Temple's inequality for atoms coupled to cavities on the complete bipartite graph of 3 + 4 sites

The bonds ⟨ij⟩ are 1–4, 1–5, 1–6, 1–7, 2–4, 2–5, 2–6, 2–7, 3–4, 3–5, 3–6, 3–7. N bosonic excitations hop by −Σ t(bᵢ†bⱼ + bⱼ†bᵢ). On sites 4, 5, 6 and 7 a two-level atom holds at most one, at energy δ, and elsewhere a cavity holds any number, at energy 0. Enclose the lowest eigenvalue E₀ for
  (a) N = 3; t = 1; δ = 2
  (b) N = 3; t = 1; δ = −3

Bounds on energies and overlaps are rounded outwards (lower ones down, upper ones up). Percentages come from the rounded numbers as printed.

(a) Use the symmetric wavefunction ψ of the N positions, labelled by the sites' occupations. A hop from a site with n bosons then carries a factor n. No off-diagonal element is positive, so by Perron–Frobenius some ground state is nonnegative and has every symmetry. Up to the site permutations (4 5 6 7), (1 2), (1 3) and (4 5), the amplitudes (with their weights) are ψ₁ on 3000000 (3), ψ₂ on 2100000 (18), ψ₃ on 2001000 (36), ψ₄ on 1110000 (6), ψ₅ on 1101000 (72), ψ₆ on 1001100 (108), ψ₇ on 0001110 (24). The weight w counts the configurations that share an amplitude, times N!/Π nᵢ!. H is symmetric for the squared norm Σ wψ², and ⟨H⟩ = Σ wψ(Hψ)/Σ wψ². On the amplitudes, H acts as
  (Hψ)₁ = −12ψ₃
  (Hψ)₂ = −4ψ₃ − 8ψ₅
  (Hψ)₃ = −ψ₁ − 2ψ₂ + 2ψ₃ − 6ψ₆
  (Hψ)₄ = −12ψ₅
  (Hψ)₅ = −2ψ₂ − ψ₄ + 2ψ₅ − 6ψ₆
  (Hψ)₆ = −2ψ₃ − 4ψ₅ + 4ψ₆ − 2ψ₇
  (Hψ)₇ = −9ψ₆ + 6ψ₇

Delete row and column 6. What is left maps (5, 5, 2, 5, 2, 1) to (−24, −24, −11, −24, −11, 6), so none of its levels is below the smallest entry-by-entry ratio of the second vector to the first (Barta). By interlacing, the second level of these equations is at least β = −11/2. Then ⟨(H − E₀)(H − β)⟩ ≥ 0 gives E₀ ≥ ⟨H⟩ − σ²/(β − ⟨H⟩), for a state of variance σ² with ⟨H⟩ < β (Temple), while E₀ ≤ ⟨H⟩.

ψ = (4, 4, 2, 4, 2, 1, 1) has Hψ = (−24, −24, −14, −24, −14, −10, −3), and
  ⟨ψ|ψ⟩ = 48 + 288 + 144 + 96 + 288 + 108 + 24 = 996
  ⟨ψ|Hψ⟩ = −288 − 1728 − 1008 − 576 − 2016 − 1080 − 72 = −6768
  ⟨Hψ|Hψ⟩ = 1728 + 10368 + 7056 + 3456 + 14112 + 10800 + 216 = 47736
So ⟨H⟩ = −6768/996 = −564/83 ≤ −6.7951 and σ² = 47736/996 − (6768/996)² ≈ 1.7532. In terms of the three sums, Temple's bound is (β⟨ψ|Hψ⟩ − ⟨Hψ|Hψ⟩)/(β⟨ψ|ψ⟩ − ⟨ψ|Hψ⟩), so E₀ ≥ [−(11/2)·(−6768) − 47736]/[−(11/2)·996 + 6768] = −1752/215 ≥ −8.1489.

ψ = (14, 14, 8, 14, 8, 5, 3) has Hψ = (−96, −96, −56, −96, −56, −34, −27), and
  ⟨ψ|ψ⟩ = 588 + 3528 + 2304 + 1176 + 4608 + 2700 + 216 = 15120
  ⟨ψ|Hψ⟩ = −4032 − 24192 − 16128 − 8064 − 32256 − 18360 − 1944 = −104976
  ⟨Hψ|Hψ⟩ = 27648 + 165888 + 112896 + 55296 + 225792 + 124848 + 17496 = 729864
So ⟨H⟩ = −104976/15120 = −243/35 ≤ −6.9428 and σ² = 729864/15120 − (104976/15120)² ≈ 0.0682. Then E₀ ≥ [−(11/2)·(−104976) − 729864]/[−(11/2)·15120 + 104976] = −706/101 ≥ −6.9901. This state's squared overlap with the ground state is at least (β − ⟨H⟩)/(β − E₀) (Eckart), and so by the lower bound at least 0.968.

Hence −6.9901 ≤ E₀ ≤ −6.9428, a gap of 0.68% of the trial energy's depth below the best unsymmetrized configuration (at 0). Numerically (uncertified) E₀ ≈ −6.9480, so the lower bound has 89% of the slack.

(b) Now
  (Hψ)₁ = −12ψ₃
  (Hψ)₂ = −4ψ₃ − 8ψ₅
  (Hψ)₃ = −ψ₁ − 2ψ₂ − 3ψ₃ − 6ψ₆
  (Hψ)₄ = −12ψ₅
  (Hψ)₅ = −2ψ₂ − ψ₄ − 3ψ₅ − 6ψ₆
  (Hψ)₆ = −2ψ₃ − 4ψ₅ − 6ψ₆ − 2ψ₇
  (Hψ)₇ = −9ψ₆ − 9ψ₇

Delete row and column 6. What is left maps (3, 3, 2, 3, 2, 1) to (−24, −24, −15, −24, −15, −9), so β = −9.

ψ = (1, 1, 1, 1, 1, 2, 4) has Hψ = (−12, −12, −18, −12, −18, −26, −54), and
  ⟨ψ|ψ⟩ = 3 + 18 + 36 + 6 + 72 + 432 + 384 = 951
  ⟨ψ|Hψ⟩ = −36 − 216 − 648 − 72 − 1296 − 5616 − 5184 = −13068
  ⟨Hψ|Hψ⟩ = 432 + 2592 + 11664 + 864 + 23328 + 73008 + 69984 = 181872
So ⟨H⟩ = −13068/951 = −4356/317 ≤ −13.7413 and σ² = 181872/951 − (13068/951)² ≈ 2.4189. Then E₀ ≥ [−9·(−13068) − 181872]/[−9·951 + 13068] = −2380/167 ≥ −14.2515.

ψ = (4, 4, 5, 4, 5, 7, 13) has Hψ = (−60, −60, −69, −60, −69, −98, −180), and
  ⟨ψ|ψ⟩ = 48 + 288 + 900 + 96 + 1800 + 5292 + 4056 = 12480
  ⟨ψ|Hψ⟩ = −720 − 4320 − 12420 − 1440 − 24840 − 74088 − 56160 = −173988
  ⟨Hψ|Hψ⟩ = 10800 + 64800 + 171396 + 21600 + 342792 + 1037232 + 777600 = 2426220
So ⟨H⟩ = −173988/12480 ≤ −13.9413 and σ² = 2426220/12480 − (173988/12480)² ≈ 0.0475. Then E₀ ≥ [−9·(−173988) − 2426220]/[−9·12480 + 173988] = −7966/571 ≥ −13.9510. This state's squared overlap with the ground state is at least 0.998.

Hence −13.9510 ≤ E₀ ≤ −13.9413, a gap of 0.20% of the trial energy's depth below the best unsymmetrized configuration (at −9). Numerically E₀ ≈ −13.94478, so the lower bound has 64% of the slack.